Temple and Schur bounds for Fe₄ as an open chain of 4

All 4 sites are Fe³⁺ (s = 5/2). H = Σ J Sᵢ·Sⱼ over 3 bonds (model values, cm⁻¹):
J = 55 on 2–3
J = 50 on 3–4
J = 45 on 1–2
Bound E(S), the lowest energy of total spin S, and find the ground state's spin.

Bounds are rounded outwards (lower ones down, upper ones up), and the squared elements w and the terms of Schur's sum are rounded up. Errors and differences come from the printed numbers.

With S(…) summing spins, H is H₀ = 50 S(2,4)·S₃ plus V = 45 S₁·S₂ + 5 S₂·S₃. If S(2,4) and S(2,3,4) have spins a and b, H₀ has Kambe's levels ε = −25 a(a+1) + 25 b(b+1) − 218.75. Piece by piece,
  5 S₂·S(1,3) ≥ −5×(5/2)×(5 + 1) = −75
  40 S₁·S₂ ≥ −40×(5/2)×(5/2 + 1) = −350
Pairs in several pieces get their full J: 40 + 5 = 45 on 1–2. So V ≥ −75 − 350 = −425.

By Weyl, a sector's nth level is at least its nth ε − 425; ρ is this bound for n = 2. Its first Kambe state has ⟨H⟩ = η ≥ E, where each bond of V adds J × projection factors × the dot product of the groups it joins. V's squared elements w to other states follow from 6j symbols, and only nonzero ones are listed. Temple gives E ≥ η − Σw/(ρ − η) if η < ρ. The Schur complement gives E ≥ L if L < ρ and Σ w/(ε − 425 − L) ≤ η − L.

S = 0, 6 multiplets: (a, b) = (5, 5/2) at ε = −750, (4, 5/2) at −500, (3, 5/2) at −300, (2, 5/2) at −150, …
  η = −750 + 45×(6/7)×(−35/4) + 5×(1/2)×(−15) = −1125, and ρ = −925.
  To (4, 5/2) at −500: w = (45 − 5)²×275/144 < 3056
  Temple: E ≥ −1125 − 3056/200 ≥ −1140.28.
  Schur: L = −1139.27 works, as 3056/214.27 ≤ 14.263 ≤ 14.27.

S = 1, 15 multiplets: (a, b) = (5, 5/2) at ε = −750, (4, 3/2) at −625, (5, 7/2) at −575, (4, 5/2) at −500, …
  η = −750 + 45×(6/7)×(−31/4) + 5×(1/2)×(−15) = −7605/7, between −1086.429 and −1086.428, and ρ = −1050.
  To (4, 3/2) at −625: w = 45²×77/54 = 2887.5
  To (5, 7/2) at −575: w = 45²×75/98 < 1550
  To (4, 5/2) at −500: w = (31×45 − 35×5)²×11/7056 < 2321
  To (4, 7/2) at −325: w = 45²×25/2646 < 19.14
  Temple: E ≥ −1086.429 − 6777.64/36.428 ≥ −1272.49, worse than Weyl's −1175.
  Schur: L = −1140.29 works, as 2887.5/90.29 + 1550/140.29 + 2321/215.29 + 19.14/390.29 ≤ 31.981 + 11.049 + 10.781 + 0.05 = 53.861 ≤ 53.861.

S = 2, 21 multiplets: (a, b) = (5, 5/2) at ε = −750, (4, 3/2) at −625, (5, 7/2) at −575, (3, 1/2) at −500, …
  η = −750 + 45×(6/7)×(−23/4) + 5×(1/2)×(−15) = −7065/7, between −1009.286 and −1009.285, and ρ = −1050.
  To (4, 3/2) at −625: w = 45²×11/3 = 7425
  To (5, 7/2) at −575: w = 45²×405/196 < 4185
  To (4, 5/2) at −500: w = (23×45 − 35×5)²×11/7056 < 1154
  To (4, 7/2) at −325: w = 45²×5/196 < 51.66
  Temple fails, as η ≥ ρ.
  Schur: L = −1134.25 works, as 7425/84.25 + 4185/134.25 + 1154/209.25 + 51.66/384.25 ≤ 88.131 + 31.174 + 5.515 + 0.135 = 124.955 ≤ 124.964.

S = 3, 24 multiplets: (a, b) = (5, 5/2) at ε = −750, (4, 3/2) at −625, (5, 7/2) at −575, (3, 1/2) at −500, …
  η = −750 + 45×(6/7)×(−11/4) + 5×(1/2)×(−15) = −6255/7, between −893.5715 and −893.5714, and ρ = −1050.
  To (4, 3/2) at −625: w = 45²×11/2 < 11138
  To (5, 7/2) at −575: w = 45²×675/196 < 6973.9
  To (4, 5/2) at −500: w = (11×45 − 35×5)²×11/7056 < 159.64
  To (4, 7/2) at −325: w = 45²×25/588 < 86.097
  Temple fails, as η ≥ ρ.
  Schur: L = −1117.88 works, as 11138/67.88 + 6973.9/117.88 + 159.64/192.88 + 86.097/367.88 ≤ 164.0837 + 59.1611 + 0.8277 + 0.2341 = 224.3066 ≤ 224.3085.

Diagonalization certifies −1133.3041 ≤ E(0) ≤ −1133.3040. Errors from that upper end, relative to η − E ≈ −1125 + 1133.304 = 8.304, with Schur and Ritz keeping the lowest Kambe states exactly:
  Weyl: ≥ −1175 (502%)
  Temple: ≥ −1140.28 (84%)
  1 state: ≥ −1139.27 (72%), ≤ −1125 (100%)
  2 states: ≥ −1133.52 (2.6%), ≤ −1132.97 (4.0%)
  3 states: ≥ −1133.3105 (0.078%), ≤ −1133.293 (0.13%)
  5 states: ≥ −1133.3041 (<0.01%), ≤ −1133.3040 (<0.01%)
Second-order perturbation theory, −1125 − 3056/250 ≈ −1137.22, is too low by 47% of η − E.

For other spins Weyl gives E(4) ≥ −1175 from (5, 5/2), E(5) ≥ −1175 from (5, 5/2), E(6) ≥ −1000 from (5, 7/2), and no less for the rest. Schur improves that to E(4) ≥ −1090.43 and E(5) ≥ −1015.85. That leaves S = 0, 1 and 2 open. With every sector diagonalized, E(0) ≤ −1133.304 and any other spin has E ≥ −1111.195, so 0 is lowest, by at least 22.109 cm⁻¹.